A ground-state bootstrap for the XYZ chain in a field

Each site n ∈ ℤ has a spin ½, with Pauli matrices Xₙ, Yₙ, Zₙ, and

H = Σₙ [XₙXₙ₊₁ + 0.25 YₙYₙ₊₁ + 0.75 ZₙZₙ₊₁ − 0.5 Zₙ].

Without a trial state, bound ⟨Zₙ⟩ and the energy per site, e, in every translation-invariant ground state.

Bounds are rounded outwards (lower ones down, upper ones up). Widths and percentages come from the printed bounds.

A ground state is stationary and no local operator A can lower its energy, so ⟨[H, A]⟩ = 0 and ⟨A†[H, A]⟩ ≥ 0. Here

[H, Xₙ] = 2i(−0.5Yₙ − 0.25Yₙ₋₁Zₙ + 0.75Zₙ₋₁Yₙ + 0.75YₙZₙ₊₁ − 0.25ZₙYₙ₊₁),
[H, Yₙ] = 2i(0.5Xₙ + Xₙ₋₁Zₙ − 0.75Zₙ₋₁Xₙ − 0.75XₙZₙ₊₁ + ZₙXₙ₊₁),
[H, Zₙ] = 2i(−Xₙ₋₁Yₙ + 0.25Yₙ₋₁Xₙ + 0.25XₙYₙ₊₁ − YₙXₙ₊₁).

A semidefinite program over locally translation-invariant density matrices on three spins gives only ⟨Zₙ⟩ ≥ −1. Each line adds one equation, or the real part of one inequality, rescaled and with its strings translated to the origin. It was picked for its gain and brevity, from up to 12 violated ones tried at that step. Its value at the previous optimum and the program's new bound follow. Any last steps that gained almost nothing are left out.
- A = 2X₁X₂ + iX₁Y₂ + iY₁X₂: ⟨28Z₁ − 7X₁X₂ − 2Y₁Y₂ − 26Z₁Z₂ − 6Z₁Z₃ + 2Y₁Y₂Z₃ + 2Z₁Y₂Y₃ + 12Z₁Z₂Z₃⟩ ≥ 8 (was −72.00), and now ⟨Zₙ⟩ ≥ −0.434.
- A = 2X₂ + 2iY₂ + X₁Z₂: ⟨38Z₁ − 22X₁X₂ − Y₁Y₂ − 27Z₁Z₂ − 8X₁X₃ + 3X₁X₂Z₃ + 4X₁Z₂X₃ − Y₁Z₂Y₃ + 3Z₁Y₂Y₃⟩ ≥ 16 (was −2.28), and now ⟨Zₙ⟩ ≥ −0.281.
- A = 2X₁ + iY₁ − iY₁Z₂: ⟨25Z₁ − 6X₁X₂ − 5Y₁Y₂ − 20Z₁Z₂ − 6Z₁Z₃ + 4X₁X₂Z₃ + 3Z₁Z₂Z₃⟩ ≥ 10 (was 6.55), and now ⟨Zₙ⟩ ≥ −0.278.

Starting afresh from ⟨Zₙ⟩ ≤ 1:
- A = X₁ − iY₁ + X₁Z₂: ⟨4Z₁ + 8X₁X₂ − 2Y₁Y₂ + 7Z₁Z₂ + 3Z₁Z₃ + Y₁Y₂Z₃ + 3Z₁Z₂Z₃⟩ ≤ −1 (was 17.00), and now ⟨Zₙ⟩ ≤ 0.570.
- A = X₁ − iY₁ − Z₁X₂: ⟨11Z₁ + 14X₁X₂ − 4Y₁Y₂ + 18Z₁Z₂ + 8X₁X₃ + 4X₁Z₂X₃ + 3Y₁Y₂Z₃ − Y₁Z₂Y₃ + 3Z₁X₂X₃⟩ ≤ −4 (was 5.20), and now ⟨Zₙ⟩ ≤ 0.498.
- A = 2X₁ − iY₁Z₂ + iZ₁Y₂: ⟨10Z₁ − 9Y₁Y₂ − 19Z₁Z₂ + 8X₁X₃ − 2Y₁Y₃ − 6Z₁Z₃⟩ ≥ 8 (was 2.28), and now ⟨Zₙ⟩ ≤ 0.466.
- A = X₁ − 2iY₁ − 2Z₁X₂: ⟨8Z₁ + 30X₁X₂ − 9Y₁Y₂ + 27Z₁Z₂ + 16X₁X₃ + 4X₁Z₂X₃ + 3Y₁Y₂Z₃ − Y₁Z₂Y₃ + 3Z₁X₂X₃⟩ ≤ −12 (was −11.49), and now ⟨Zₙ⟩ ≤ 0.462.

Starting afresh from e ≤ 1.435:
- A = X₁Y₂ + Y₁X₂ + 2iY₁Y₂: ⟨28Z₁ − 23X₁X₂ + 2Y₁Y₂ − 26Z₁Z₂ − 6Z₁Z₃ + 8X₁X₂Z₃ + 8Z₁X₂X₃ + 12Z₁Z₂Z₃⟩ ≥ 8 (was −77.30), and now e ≤ 0.443.
- A = 2Y₂ − iX₁Z₂ + Z₁Y₂: ⟨5Z₁ + 50X₁X₂ − 6Y₁Y₂ + 28Z₁Z₂ + 16X₁X₃ − 4X₁Z₂X₃ − 3Y₁Y₂Z₃ − Y₁Z₂Y₃ + 13Z₁X₂X₃ + 12Z₁Z₂Z₃⟩ ≤ −16 (was 68.79), and now e ≤ 0.077.
- A = Z₂ − X₁X₂ − iY₁X₂: ⟨11Z₁ − 14X₁X₂ − 8Y₁Y₂ − 8Z₁Z₂ − 2Y₁Y₃ − 3X₁X₂Z₃ − 4X₁Z₂X₃ − Y₁Z₂Y₃ + 5Z₁Y₂Y₃ + 6Z₁Z₂Z₃⟩ ≥ 6 (was −15.60), and now e ≤ −0.077.

The state may be averaged over complex conjugation and over the Pauli strings that commute with H, which settles many equations. With the remaining ones that fit the window (for single strings A within it), and the inequalities of all A on k adjacent spins, the bounds are as follows. Widths are those of e, relative to the estimate |e| ≈ 1.26379 from the trial state below.

spins | k | equations | ⟨Zₙ⟩ | e | width / |e| | time
3 | 2 | 2 | −0.182 to 0.407 | −1.403 to −0.726 | 54% | 0.08 s
4 | 3 | 10 | −0.098 to 0.267 | −1.380 to −0.982 | 31% | 0.3 s
5 | 3 | 44 | −0.064 to 0.243 | −1.306 to −1.036 | 21% | 0.6 s
6 | 3 | 184 | −0.043 to 0.219 | −1.301 to −1.062 | 19% | 7 s

A matrix-product state of bond dimension 32 has ⟨Zₙ⟩ = 0.0878 and proves e ≤ −1.26379. On six spins:

conditions | ⟨Zₙ⟩
equations only | −0.895 to 0.570
equations, k = 1 | −0.233 to 0.503
equations, k = 2 | −0.084 to 0.323
equations, k = 3 | −0.043 to 0.219
e ≤ −1.26379 only | −0.037 to 0.189
equations, k = 3, e ≤ −1.26379 | −0.002 to 0.162

On six spins positivity alone gives e ≥ −1.301, and commutators add nothing to these digits. Without a trial state, the best bounds are −0.043 ≤ ⟨Zₙ⟩ ≤ 0.219 and −1.301 ≤ e ≤ −1.062. They come from the first table's row for six spins. The programs' certificates are not printed.